Ground state of 4 logarithmic charges on the interval (−1, 3) beside 3 fixed charges

4 classical unit charges move on the interval (−1, 3), with the pair energy −ln|x − x′|. Each also has the energy U(x) = −(1/2) ln|x + 1| − (3/2) ln|x| − 3 ln|x − 3|, from a charge 1/2 fixed at −1, a charge 3/2 fixed at 0 and a charge 3 fixed at 3. Find the lowest energy E₀, and how many charges lie on each side of 0.

Bounds, including the cost of any other n, are rounded outwards (lower ones down, upper ones up). Gaps come from the printed bounds.

With the order fixed, and the number n of charges left of 0, every term is convex, so the energy lies above its tangent plane and a stationary point is that sector's minimum. Following Stieltjes, let y = Π(x − x_i). The force on x_i from the other mobile charges is y″/(2y′), and must equal U′ = −(1/2)/(x + 1) − (3/2)/x − 3/(x − 3). So (x³ − 2x² − 3x)y″ + (10x² − 3x − 9)y′ vanishes at all 4 zeros of y, and is a multiple of y. The leading power fixes the factor as 52x + λ, with λ still free.

Moving 52xy to the left leaves a tridiagonal eigenvalue problem for λ:
1 ↦ −52x
x ↦ −42x² − 3x − 9
x² ↦ −30x³ − 10x² − 24x
x³ ↦ −16x⁴ − 21x³ − 45x²
x⁴ ↦ −36x⁴ − 72x³
The leading minors of λ minus this matrix, by the three-term recursion, are
λ
λ² + 3λ − 468
λ³ + 13λ² − 1446λ − 4680
λ⁴ + 34λ³ − 2523λ² − 39096λ + 533520
λ⁵ + 70λ⁴ − 2451λ³ − 144900λ² + 791856λ + 24598080

The last has 5 real roots. Each gives a y with a different n, as isolating its zeros in interval arithmetic shows, so every sector is covered. Σx and E use the unrounded zeros.
λ | Σx | zeros | n | E, at least
−76.132 | −2.508 | −0.958, −0.789, −0.525, −0.236 | 4 | −2.8980
−41.117 | −0.32 | −0.944, −0.718, −0.37, 1.712 | 3 | −8.8858
−11.883 | 1.507 | −0.921, −0.598, 1.081, 1.944 | 2 | −11.380241
14.976 | 3.186 | −0.873, 0.63, 1.347, 2.082 | 1 | −10.7747
44.156 | 5.01 | 0.371, 0.906, 1.542, 2.191 | 0 | −6.8272
Each sector attains its E, so −11.380241 ≤ E₀ ≤ −11.380240, with n = 2. Any other n costs at least 0.60 more. For n = 2, y ≈ x⁴ − 1.507x³ − 1.942x² + 1.528x + 1.157.

Cluster bounds, for comparison. Averaging over all subsets of m charges, E is 12/(m(m − 1)) times the mean energy of a subset in the weaker field tU, with t = (m − 1)/3. The same equation gives a subset's minimum. The last column is the gap per pair, relative to the unit coupling.
m | t | best positions | minimum | factor | lower bound | gap
2 | 1/3 | −0.865, 1.675 | −2.58118 | 6 | −15.488 | 68%
3 | 2/3 | −0.871, 0.883, 1.954 | −6.26267 | 2 | −12.526 | 19%